Nine impenetrable particles of unequal masses

Point particles of masses 2, 1, 1, 2, 2, 2, 2, 2 and 6 keep that order in a hard box of length 1. H = −Σ(1/mᵢ)∂ᵢ², and ψ vanishes at every contact, so this is a billiard in a 9-simplex. Bound its ground energy E, in units of π².

Bounds are rounded outwards (lower ones down, upper ones up). Percentages come from the printed bounds.

Equal masses m are free fermions with E = 285/m, and adding mass lowers E, so 95/2 ≤ E ≤ 285.

Let s₀, …, s₉ be the gaps. Their product φ is positive, and its local energy Hφ/φ, whose minimum is a lower bound (Barta), is 1/(s₀s₁) + 2/(s₁s₂) + 2/(s₂s₃) + 1/(s₃s₄) + 1/(s₄s₅) + 1/(s₅s₆) + 1/(s₆s₇) + 1/(s₇s₈) + 1/(3s₈s₉). Apply AM–GM with the weights (7, 7, 8, 5, 6, 6, 6, 6, 5)/56. The resulting monomial is least at s = (7, 14, 15, 13, 11, 12, 12, 12, 11, 5)/112, so π²E ≥ 8×56³/(5⁵·7¹⁴·8⁸·10⁵·11²²·12⁶⁰·13¹³·14²¹·15¹⁵·30⁵)^(1/56), or E ≥ 91.34.

Dropping the kinetic energy of every (k + 1)-th particle turns it into a wall that may stand anywhere. A block between walls costs e/length², and by Hölder the blocks together cost at least (Σ∛e)³. Unequal blocks are triangles and tetrahedra, certified by finite elements. Their e and all cube roots are rounded down.

k | frozen particles | blocks' masses and e | cost
1 | 1, 3, 5, 7, 9 | (1) 1; (2) 1/2; (2) 1/2; (2) 1/2 | (1 + 0.793 + 0.793 + 0.793)³ ≥ 38.58
1 | 2, 4, 6, 8 | (2) 1/2; (1) 1; (2) 1/2; (2) 1/2; (6) 1/6 | (0.793 + 1 + 0.793 + 0.793 + 0.550)³ ≥ 60.65
2 | 1, 4, 7 | (1, 1) 5; (2, 2) 5/2; (2, 6) 1.555 | (1.709 + 1.357 + 1.158)³ ≥ 75.36
2 | 2, 5, 8 | (2) 1/2; (1, 2) 3.643; (2, 2) 5/2; (6) 1/6 | (0.793 + 1.538 + 1.357 + 0.550)³ ≥ 76.11
2 | 3, 6, 9 | (2, 1) 3.643; (2, 2) 5/2; (2, 2) 5/2 | (1.538 + 1.357 + 1.357)³ ≥ 76.87
3 | 1, 5, 9 | (1, 1, 2) 11.25; (2, 2, 2) 7 | (2.240 + 1.912)³ ≥ 71.57
3 | 2, 6 | (2) 1/2; (1, 2, 2) 9.163; (2, 2, 6) 5.063 | (0.793 + 2.092 + 1.717)³ ≥ 97.46
3 | 3, 7 | (2, 1) 3.643; (2, 2, 2) 7; (2, 6) 1.555 | (1.538 + 1.912 + 1.158)³ ≥ 97.84
3 | 4, 8 | (2, 1, 1) 11.25; (2, 2, 2) 7; (6) 1/6 | (2.240 + 1.912 + 0.550)³ ≥ 103.9

Each particle moves in k of its k + 1 rows, so E ≥ 38.58 + 60.65 ≥ 99.23, E ≥ (75.36 + 76.11 + 76.87)/2 ≥ 114.1 and E ≥ (71.57 + 97.46 + 97.84 + 103.9)/3 ≥ 123.5. From above, try Πsᵃ, with a power a for each gap.

gap | adjacent Σ1/m | a | Σ(1/m)/(2a − 1) | mean s
s₀ | 1/2 | 5/4 | 1/3 | 3.5/40 = 0.088
s₁ | 1/2 + 1 = 3/2 | 7/4 | 3/5 | 4.5/40 = 0.113
s₂ | 1 + 1 = 2 | 2 | 2/3 | 5/40 = 0.125
s₃ | 1 + 1/2 = 3/2 | 7/4 | 3/5 | 4.5/40 = 0.113
s₄ | 1/2 + 1/2 = 1 | 3/2 | 1/2 | 4/40 = 0.100
s₅ | 1/2 + 1/2 = 1 | 3/2 | 1/2 | 4/40 = 0.100
s₆ | 1/2 + 1/2 = 1 | 3/2 | 1/2 | 4/40 = 0.100
s₇ | 1/2 + 1/2 = 1 | 3/2 | 1/2 | 4/40 = 0.100
s₈ | 1/2 + 1/6 = 2/3 | 5/4 | 4/9 | 3.5/40 = 0.088
s₉ | 1/6 | 1 | 1/6 | 3/40 = 0.075

With Σ(2a + 1) = 40 and the fourth column's sum, Dirichlet's integral gives π²E ≤ 39×38×(433/90)/4. A polynomial factor improves on it:

degree | terms | E ≤ | excess over 123.5 | time
0 | 1 | 180.7 | 46% | 8 ms
1 | 10 | 177.4 | 44% | 7 ms
2 | 55 | 166.1 | 34% | 10 ms
3 | 220 | 162.3 | 31% | 0.1 s

So 123.5 ≤ E ≤ 162.3, where the lower bound is that of k = 3. The last trial state has the mean gaps (0.081, 0.117, 0.130, 0.118, 0.102, 0.102, 0.102, 0.101, 0.088, 0.059).